Lower bounds from spin-reflection positivity for a C₁₂H₁₂ hydrocarbon with one octagon in the Pariser–Parr–Pople model

The molecule is C₁₂H₁₂, with the SMILES C=C1C=CC(=C)C(=C)C=CC1=C. Its 12 carbons, numbered in that order, have one π orbital each, and the 12 bonds are 1–2–3–4–5–6, 7–8, 9–10–11–12, 2–11, 5–7 and 7–9. The Hamiltonian is H = −Σ tᵢⱼhᵢⱼ + U Σ nᵢ↑nᵢ↓ + Σ Vᵢⱼ(nᵢ − 1)(nⱼ − 1), where hᵢⱼ = Σσ (c†ᵢσ cⱼσ + h.c.) hops along a bond. The hopping tᵢⱼ is 2.2 eV on 2–3, 2–11, 4–5, 5–7, 7–9 and 10–11, and 2.6 eV on the other bonds, with U = 11.26 eV. The geometry is idealized as flat, with bonds of 1.4 Å, regular rings and radial bonds from the rings. The last sum has each pair of atoms once. At r Å apart, Vᵢⱼ is Ohno's form U/√(1 + (Ur/14.4)²) rounded to 0.01 eV, which at the shortest distances gives 7.59 eV at 1.40 Å, 5.42 eV at 2.33 Å and 5.17 eV at 2.472 Å.

E(M) is the lowest energy of this finite lattice model with 12 π electrons and Sᶻ = M, that is, with total spin at least M. We certify these energies and the spin gap.

Bounds are rounded outwards (lower ones down, upper ones up), unless marked ≈. Differences and percentages come from the printed numbers, and errors marked < are rounded up.

Atoms 1, 3, 5, 8, 9 and 11 form one sublattice, against six in the other, and we start from half the difference, M = 0. Exchange particles and holes for the down spins, with a sign on one sublattice. A state becomes a 924×924 matrix W, indexed by the occupations a of six up electrons and b of six down holes. H acts as L(W) = TW + WT + D∘W, where T is the spinless hopping, ∘ multiplies entries, and D(a, b) = ½Σᵢⱼ Vᵢⱼ(aᵢ − bᵢ)(aⱼ − bⱼ) with Vᵢᵢ = 11.26 eV. Moving one electron from atom 1 to 2 costs D = 11.26 − 7.59 = 3.67 eV. The matrix V has no eigenvalue below 1.66 eV, so the cross term −a·Vb is minus a Gram matrix.

Replacing a Hermitian W by |W| can't raise that term and changes no other, so some lowest state has W₀ ⪰ 0 (Lieb). If W ≻ 0 and L(W) ⪰ eW, then E(0) tr(W₀W) = tr(W₀L(W)) ≥ e tr(W₀W). This matrix form of Barta's bound needs only 924×924 factorizations for 853,776 amplitudes. The Hückel levels are ±5.283, ±4.419, ±3.762, ±2.082, ±1.598 and ±1.057 eV. W = 1 has L(W) = 2T, so the lowest six give e ≈ 2×(−18.201) = −36.402 eV. The best determinant found gives −24.24507 eV and a converged Lanczos vector −26.18520 eV. Errors below are measured from the latter, as shares of the correlation energy between the two, 1.94013 eV.

The matrix exp(−βT) is a projected spin-density-wave state, and multiplying its entries by exp(−gD), a Jastrow factor, keeps it positive (β and g are in 1/eV). With tr W² = 1 and δ = 10⁻⁷ added to the diagonal, the largest e and the Rayleigh quotient bracket E(0) (a dash is below −100):

β | g = 0 | g = 0.02 | g = 0.05 | g = 0.07 | g = 0.1
0.3 | [−35.9, −23.0] | [−28.7, −22.7] | [−28.1, −22.1] | [−28.4, −21.5] | [−29.0, −20.5]
0.5 | [–, −24.6] | [−74, −24.8] | [−29.3, −24.9] | [−27.13, −24.8] | [−28.0, −24.3]
0.7 | [–, −24.6] | [–, −25.20] | [−44, −25.66] | [−29.1, −25.74] | [−28.2, −25.56]
1.5 | [–, −24.0] | [–, −24.8] | [−72, −25.63] | [−54, −25.92] | [−42, −26.01]
3 | [–, −23.9] | [–, −24.7] | [–, −25.56] | [–, −25.86] | [–, −25.98]
10 | [–, −23.9] | [–, −24.7] | [–, −25.56] | [–, −25.86] | [–, −25.98]

The best lower bound here, at β = 0.5 and g = 0.07, errs by 49%, and the best upper bound, at β = 1.5 and g = 0.1, by 9.0%. The latter state's own lower bound is worse than that of W = 1. Lanczos vectors grown from W = 1 needn't be positive, so δ is tuned for their lower bounds.

steps | least eigenvalue of W | δ | E(0) ≥ | error | E(0) ≤ | error
4 | −0.04 | 0.1 | −31.23 | 260% | −20.110 | 313%
8 | −0.01 | 0.1 | −27.73 | 80% | −25.322 | 44%
12 | −0.004 | 0.1 | −29.80 | 186% | −26.157 | 1.5%
16 | −3×10⁻⁴ | 0.003 | −28.02 | 95% | −26.18462 | 0.030%
24 | −2×10⁻⁵ | 10⁻⁴ | −26.55 | 19% | −26.18520 | <0.0006%

After 78 Lanczos steps, W's eigenvalues begin 0.907, 0.205, 0.189, 0.156 and 0.154, and six of the 924 are below 10⁻⁷. With δ = 10⁻⁹ it proves −26.18521 ≤ E(0) ≤ −26.18520 eV, in 6.9 s. Other sectors go the same way.

M | size of W | free electrons | E(M) ≥ | E(M) ≤ | E(M) − E(M − 1)
0 | 924 | −36.402 | −26.1853 | −26.1852 | –
1 | 792 | −34.288 | −24.2342 | −24.2340 | [1.9510, 1.9513]
2 | 495 | −31.092 | −21.8813 | −21.8812 | [2.3527, 2.3530]
3 | 220 | −26.928 | −18.7849 | −18.7848 | [3.0963, 3.0965]
4 | 66 | −19.404 | −13.4850 | −13.4849 | [5.2998, 5.3000]
5 | 12 | −10.566 | −6.9228 | −6.9227 | [6.5621, 6.5623]
6 | 1 | 0.000 | 0.0000 | 0.0000 | [6.9227, 6.9228]

So the ground state is a singlet, and the lowest state of higher spin is 1.9510 to 1.9513 eV above it, against 2.114 eV for free electrons.